Closed-form bounds for m-terphenyl in the Hubbard model

The molecule is C₁₈H₁₄, with the SMILES c1ccc(-c2cccc(-c3ccccc3)c2)cc1. Its 18 carbons, numbered in that order, have one π orbital each, and the 20 bonds are 1–2–…–15, 17–18, 1–18, 4–17, 5–16, 9–16 and 10–15. The Hamiltonian is H = −t Σ hᵢⱼ + U Σ nᵢ↑nᵢ↓, where hᵢⱼ = Σσ (c†ᵢσ cⱼσ + h.c.) hops along a bond. Here t = 1 and U = 8, so energies are in units of t.

We bracket E₀, the lowest energy of this finite lattice model with 18 π electrons, from the bond graph and its spectrum. Working figures are rounded, while bounds come from interval arithmetic.

Bounds are rounded outwards (lower ones down, upper ones up), and working figures to the nearest. Gaps and percentages come from the printed bounds, and a percentage after “at least” is rounded down.

The graph is bipartite, with the nine atoms 1, 3, 5, 7, 9, 11, 13, 15 and 17 on one sublattice and nine on the other, so by Lieb's theorem the ground state has spin 0. Its adjacency matrix A has no zero eigenvalues, and the eigenvalues are ±x, where y = x² solves y⁹ − 20y⁸ + 164y⁷ − 720y⁶ + 1861y⁵ − 2940y⁴ + 2846y³ − 1632y² + 504y − 64 = 0. So x = 2.35829, 2.13578, 1.84776, 1.41421, 1.19935, 1 (twice), 0.76537 and 0.66215. Dropping the repulsion gives E₀ ≥ −2Σx ≥ −24.766.

At half filling the repulsion equals 4Σ(nᵢ − 1)². Give each atom all of its repulsion and half of each hop. Its d neighbours act as one orbital with hopping √d/2, so that star's lowest energy is 2 − √(4 + d). With 14 of degree 2 and four of degree 3, E₀ ≥ −14×0.4495 − 4×0.6458 = −8.8762.

Langer and Mattis's bound splits H − 36 by spin, into two copies of Tσ + 2Σsᵢ(nᵢσ − ½), where Tσ is one spin's hopping and sᵢ = 2nᵢ,−σ − 1 = ±1 is conserved. With s the diagonal matrix of those signs, each is at least −½tr√(A² + 4 − 2(As + sA)). Changing sign on one sublattice reverses only the last term, so by concavity it can be dropped:
E₀ ≥ 36 − tr√(A² + 4) ≈ 36 − 2(3.0922 + 2.9260 + 2.7229 + 2.4495 + 2.3320 + 2×2.2361 + 2.1414 + 2.1068) = −8.4860, and the certified bound is E₀ ≥ −8.486.

Counting closed walks avoids the eigenvalues. From tr A² = 40, Jensen's inequality gives E₀ ≥ 36 − 18√(20/9 + 4) ≥ −8.900. The graph has 20 bonds, 26 two-bond paths, 34 three-bond paths, four three-armed stars and three 6-cycles, so tr A⁴ = 2×20 + 4×26 = 144 and tr A⁶ = 2×20 + 12×26 + 6×34 + 12×4 + 12×3 = 640. The Gauss rule with these moments of y = x² has nodes at the roots of 31y² − 180y + 152, 1.0256 and 4.7809, with weights 12.2642 and 5.7358. It can only overestimate √(y + 4), whose fourth derivative is negative, so E₀ ≥ −8.491, which recovers 99% of the 0.414 that Jensen lost.

For upper bounds, let the two spins fill the negative levels of −A with opposite staggered potentials ±Δ. At Δ = 3.7, with ω = √(x² + Δ²), each eigenvalue ±x contributes −x²/ω to the hopping energy and Δ/ω to the total staggered moment.

x | eigenvalues | ω | x²/ω | Δ/ω
2.35829 | 2 | 4.38766 | 1.26754 | 0.84327
2.13578 | 2 | 4.27218 | 1.06774 | 0.86607
1.84776 | 2 | 4.13572 | 0.82554 | 0.89464
1.41421 | 2 | 3.96106 | 0.50491 | 0.93409
1.19935 | 2 | 3.88953 | 0.36982 | 0.95127
1.00000 | 4 | 3.83275 | 0.26091 | 0.96536
0.76537 | 2 | 3.77833 | 0.15504 | 0.97927
0.66215 | 2 | 3.75878 | 0.11664 | 0.98436

The hopping energy is −9.65810, and the moment per atom is m = 0.931521. Each atom's double occupancy is (1 − mᵢ²)/4, and uneven moments only lower the total, so this spin-density wave's repulsion is at most 36(1 − m²) ≈ 4.76167, and E₀ ≤ −4.896. A self-consistent unrestricted determinant reaches −4.901, with |n↑ − n↓| = 0.94 (1, 2, 3, 6, 7, 8, 11, 12, 13, 14, 15, 16, 17, 18) and 0.91 (4, 5, 9, 10) on the atoms in brackets.

A product of singlets puts the six-electron ground state on the hexagons {1, 2, 3, 4, 17, 18}, {5, 6, 7, 8, 9, 16} and {10, 11, 12, 13, 14, 15} (at most −2.0481 each). The other two bonds average to zero, so E₀ ≤ −6.144.

With the product of singlets, −8.486 ≤ E₀ ≤ −6.144, a gap of 38% of that state's binding energy from separate atoms. A matrix-product state of bond dimension 200 reaches −6.478, so at least 14% of that gap is on the upper side. Redoing the closed-form constructions at other U, with Δ retuned (to 0, the free determinant, for U ≤ 2), gives:

U | E₀ ≥ | ≤ spin-density wave | ≤ product of singlets | gap to the best of these
0.5 | −22.638 | −22.515 | −21.825 | 0.55%
1 | −20.745 | −20.265 | −19.803 | 2.4%
2 | −17.596 | −15.765 | −16.228 | 8.4%
4 | −13.204 | −9.267 | −11.006 | 20%
16 | −4.752 | −2.486 | −3.180 | 49%